Sharing out the kinetic energy in H₇⁶⁺ as a centred trigonal prism

Nucleus 1 (charge 1) is at (0,0,0); nuclei 2–4 (charge 1) are at height z = 1.8, 0.9 from the z axis, at azimuths 0°, 120° and 240°; nuclei 5–7 (charge 1) are at height z = −1.8, 0.9 from the z axis, at azimuths 0°, 120° and 240°. They are held fixed. An electron in ℝ³, at distances r₁, …, r₇ from them, has H = −½Δ − 1/r₁ − … − 1/r₇ in atomic units. How well do fragments of fewer than 7 nuclei bound its ground energy E from below?

Bounds are rounded outwards (lower ones down, upper ones up). Gaps, and the percentages of them closed, come from the printed bounds.

The point group D₃h makes the sites within {2–7} equivalent. The distances are
site | to 1 | to 2 | to 3 | to 4 | to 5 | to 6 | to 7
1 | 0 | 2.01 | 2.01 | 2.01 | 2.01 | 2.01 | 2.01
2 | 2.01 | 0 | 1.56 | 1.56 | 3.6 | 3.92 | 3.92

If H is an average of Hamiltonians with charges on fewer sites, E is at least the average of their ground energies, since H's ground state is a trial state for each of these fragments. If each fragment's weight is shared among its images under D₃h, it's enough to match the total charges 1 on {1} and 6 on {2–7}. Single atoms do best with charge 7 each and the weights 1/7 and 6/7, which gives E ≥ −24.5. For more sites, a search with linear programs picks weights, and charges in steps of 0.5. Beyond pairs it skips some sets of sites, favouring the most spread out. Pairs are certified in spheroidal coordinates, larger fragments by Birman–Schwinger.

With nearest-neighbour pairs:
−½Δ − 3.5/r₁ − 3.5/r₂ (sites 2.01 apart) ≥ −7.94, weight 2/7
−½Δ − 3.5/r₂ − 3.5/r₃ (sites 1.56 apart) ≥ −8.59, weight 5/7
The charges add up: (2/7)(3.5) = 1 on {1}; (2/7)(3.5) + (5/7)(7) = 6 on {2–7}. So E ≥ −(2/7)(7.94) − (5/7)(8.59) ≥ −8.41.

With all pairs:
−½Δ − 3.5/r₁ − 3.5/r₂ (sites 2.01 apart) ≥ −7.94, weight 2/7
−½Δ − 3.5/r₂ − 3.5/r₆ (sites 3.92 apart) ≥ −7.02, weight 5/7
The charges add up: (2/7)(3.5) = 1 on {1}; (2/7)(3.5) + (5/7)(7) = 6 on {2–7}. So E ≥ −(2/7)(7.94) − (5/7)(7.02) ≥ −7.29.

With triples:
−½Δ − 2.5/r₁ − 2.5/r₂ − 2.5/r₆ (sites 2.01, 2.01, 3.92 apart) ≥ −5.67, weight 2/5
−½Δ − 2/r₂ − 2/r₃ − 2.5/r₇ (sites 1.56, 3.92, 3.92 apart) ≥ −4.24, weight 1/2
−½Δ − 2.5/r₂ − 2.5/r₃ − 2.5/r₇ ≥ −5.71, weight 1/10
The charges add up: (2/5)(2.5) = 1 on {1}; (2/5)(5) + (1/2)(6.5) + (1/10)(7.5) = 6 on {2–7}. So E ≥ −(2/5)(5.67) − (1/2)(4.24) − (1/10)(5.71) ≥ −4.96.

With quadruples:
−½Δ − 1.5/r₁ − 1.5/r₂ − 1.5/r₃ − 2/r₇ (sites 2.01, 2.01, 2.01, 1.56, 3.92, 3.92 apart) ≥ −3.84, weight 2/3
−½Δ − 2/r₂ − 2/r₃ − 2/r₅ − 2/r₇ (sites 1.56, 3.6, 3.92, 3.92, 3.92, 1.56 apart) ≥ −4.69, weight 1/3
The charges add up: (2/3)(1.5) = 1 on {1}; (2/3)(5) + (1/3)(8) = 6 on {2–7}. So E ≥ −(2/3)(3.84) − (1/3)(4.69) ≥ −4.13.

All 7 nuclei together, with 17 Sturmian shells each, give −3.5925 ≤ E ≤ −3.5898 in 2.9 s. Gaps are measured from −3.5898.
fragments | site sets tried | lower | gap/(−E) | previous gap closed | added time
atoms | 2 | −24.5 | 582% | – | –
nearest-neighbour pairs | 2 | −8.41 | 134% | 77% | 0.2 s
all pairs | 4 | −7.29 | 103% | 23% | 0.2 s
triples | 5 | −4.96 | 38% | 63% | 11 s
quadruples | 5 | −4.13 | 15% | 61% | 10 s

By weight, the chosen pairs are 3.37 apart, against 2.65 over all 21 pairs. Searching again without one pair and its equivalents takes −7.29 to −8.78 for {1,2} and −7.34 for {2,6}. The pair bound lets each fragment choose its own state, with these uncertified moments:
state | ⟨−½Δ⟩ | ⟨1/r⟩ at 1 | ⟨1/r⟩ at 2–7
{1,2}, charges 3.5, 3.5 | 5.83 | 1.97 | 1.97
{2,6}, charges 3.5, 3.5 | 6.12 | – | 1.88
all 7 | 0.73 | 0.946 | 0.562
On average they pay 6.04 of kinetic energy for 13.3 of attraction, where the real state pays 0.73 for 4.3.

The nuclei repel by at least 9.193, so the −8.41 from nearest-neighbour pairs, unlike the atoms' bound, puts this geometry above −0.5, the energy of hydrogen and 6 distant bare nuclei.